Certifying the spin gap of a C₁₀H₁₀ non-Kekulé diradical with one square in the Pariser–Parr–Pople model

The molecule is C₁₀H₁₀, with the SMILES [CH2]C(=C)C1=C(C=C)C([CH2])=C1. Its 10 carbons, numbered in that order, have one π orbital each, and the 10 bonds are 1–2–3, 4–5–6–7, 8–9, 2–4, 4–10, 5–8 and 8–10. The Hamiltonian is H = −t Σ hᵢⱼ + U Σ nᵢ↑nᵢ↓ + Σ Vᵢⱼ(nᵢ − 1)(nⱼ − 1), where hᵢⱼ = Σσ (c†ᵢσ cⱼσ + h.c.) hops along a bond. Here t = 2.4 eV and U = 11.13 eV. The geometry is idealized as flat, with bonds of 1.4 Å, regular rings, radial bonds from the rings and 120° angles in the chains; 1–2–4–5 and 4–5–6–7 are trans. The last sum has each pair of atoms once. At r Å apart, Vᵢⱼ is the Mataga–Nishimoto form U/(1 + Ur/14.4) rounded to 0.01 eV, which at the shortest distances gives 5.35 eV at 1.40 Å, 4.40 eV at 1.98 Å and 3.87 eV at 2.425 Å.

For 10 π electrons in this finite lattice model, E(S) is the lowest energy with total spin S. Which spin lies lowest, and by how much?

Bounds are rounded outwards (lower ones down, upper ones up). Gaps and ratios come from the rounded numbers.

The Hückel levels are ±5.782, ±3.801, ±2.832, ±1.306 and 0 (twice) eV, so 10 free electrons leave an open shell, with two in the two orbitals at 0 eV. That level is spanned by |1⟩ − |3⟩ and |5⟩ − |7⟩ − |10⟩, which share no atom. Atoms 1, 3, 4, 6 and 8 form one sublattice, against five in the other, so Ovchinnikov's rule suggests S = 0. The table has the first four of the six possible spins.

S | multiplets | free electrons | E(S) ≤ (Lanczos vector)
0 | 19,404 | −27.44 | −16.693
1 | 29,700 | −27.44 | −16.593
2 | 12,375 | −24.83 | −15.143
3 | 1,925 | −19.17 | −11.783

The trial states suggest Δ = E(1) − E(0) ≈ 0.100 eV, but a positive lower bound on Δ needs a lower bound on E(1) above −16.693 eV. We minimize ⟨H⟩ over moments for which ⟨A†B⟩ is a positive semidefinite matrix, and verify the dual solution in interval arithmetic. The sector enters as ⟨A†Z⟩ = 0 for Z = Σnᵢ − 10 and the total Sᶻ − S and S⁺, which annihilate a multiplet's top state. Moments are averaged over particle–hole conjugation. Rung 0 draws A and B from 1, cᵢσ, nᵢ, nᵢ↑nᵢ↓, cᵢ↑cᵢ↓ and the spins Sᵢ, and each later rung adds a family, all together with adjoints, spin-rotated images and i ↔ j.

rung | added | moments | seconds | E(0) ≥ | E(1) ≥ | Δ ≥ | Δ ≤
0 | – | 215 and 380 | 0.3 | −27.441 | −27.441 | −10.748 | 10.848
1 | nᵢ↓cᵢ↑ on the 10 atoms | 280 and 515 | 0.3 | −19.751 | −19.251 | −2.558 | 3.158
2 | c†ᵢσ cⱼσ′ and cᵢσ cⱼσ′ on the 10 bonds | 582 and 1241 | 2.4 | −18.548 | −18.031 | −1.338 | 1.955
3 | Sᶻᵢcⱼ↑ + S⁻ᵢcⱼ↓ on the 10 bonds | 804 and 1685 | 4.5 | −17.493 | −17.282 | −0.589 | 0.900
4 | nᵢcⱼ↑ on the 10 bonds | 1150 and 2389 | 13 | −17.323 | −17.131 | −0.438 | 0.730
5 | c†ⱼ↓cᵢ↑cᵢ↓ on the 10 bonds | 1620 and 3339 | 26 | −17.241 | −17.051 | −0.358 | 0.648

No rung proves Δ > 0: the last leaves 0.458 eV between the bounds on E(1), which is 4.6 times the expected gap. The differences of each rung's two lower bounds, 0.500, 0.517, 0.211, 0.192 and 0.190 eV from rung 1 on, are only estimates. At rung 3, a rotation-invariant mixture with only ⟨S²⟩ ≥ 2 has 804 moments and gives E(1) ≥ −17.503 eV, a loss of 0.221 eV. Keeping Sᶻ = 1 but dropping the condition on S⁺ gives −17.289 eV, a loss of 0.007 eV.

Some uncertified moments at rung 5, beside the trial states', are:

moment | S = 0, optimum | S = 0, trial | S = 1, optimum | S = 1, trial
⟨Sᶻ₁⟩ | 0.000 | 0.000 | 0.263 | 0.283
⟨Sᶻ₂⟩ | 0.000 | 0.000 | −0.055 | −0.069
⟨Sᶻ₃⟩ | 0.000 | 0.000 | 0.262 | 0.283
⟨Sᶻ₄⟩ | 0.000 | 0.000 | 0.002 | −0.040
⟨Sᶻ₅⟩ | 0.000 | 0.000 | 0.169 | 0.212
⟨Sᶻ₆⟩ | 0.000 | 0.000 | −0.054 | −0.078
⟨Sᶻ₇⟩ | 0.000 | 0.000 | 0.185 | 0.205
⟨Sᶻ₈⟩ | 0.000 | 0.000 | −0.015 | −0.028
⟨h₁₂⟩ | 1.127 | 1.145 | 1.123 | 1.158
⟨h₂₃⟩ | 1.126 | 1.145 | 1.123 | 1.157
⟨h₂₄⟩ | 0.807 | 0.723 | 0.786 | 0.661
⟨h₄₅⟩ | 0.876 | 0.859 | 0.853 | 0.844
⟨h₄,₁₀⟩ | 1.067 | 1.114 | 1.064 | 1.153
⟨h₅₆⟩ | 1.022 | 0.955 | 1.017 | 0.972
⟨h₅₈⟩ | 0.682 | 0.619 | 0.678 | 0.618
⟨h₆₇⟩ | 1.363 | 1.423 | 1.363 | 1.405
electrons per orbital at −2.832 | 1.864 | 1.855 | 1.861 | 1.856
electrons per orbital at −1.306 | 1.714 | 1.715 | 1.668 | 1.729
electrons per orbital at 0.000 | 1.000 | 1.000 | 1.000 | 1.000
electrons per orbital at 1.306 | 0.286 | 0.285 | 0.332 | 0.271

For the plain Hubbard model on the same graph, in units of t, the first rungs give these lower bounds on Δ.

model | E(0) ≤ | E(1) ≤ | difference | rung 1 | rung 2 | rung 3 | rung 4
Hubbard, U = 1t | −9.353 | −9.342 | 0.011 | −0.135 | −0.133 | −0.044 | −0.033
Hubbard, U = 2t | −7.677 | −7.647 | 0.030 | −0.389 | −0.363 | −0.115 | −0.093
Hubbard, U = 4t | −5.352 | −5.303 | 0.049 | −0.729 | −0.658 | −0.209 | −0.185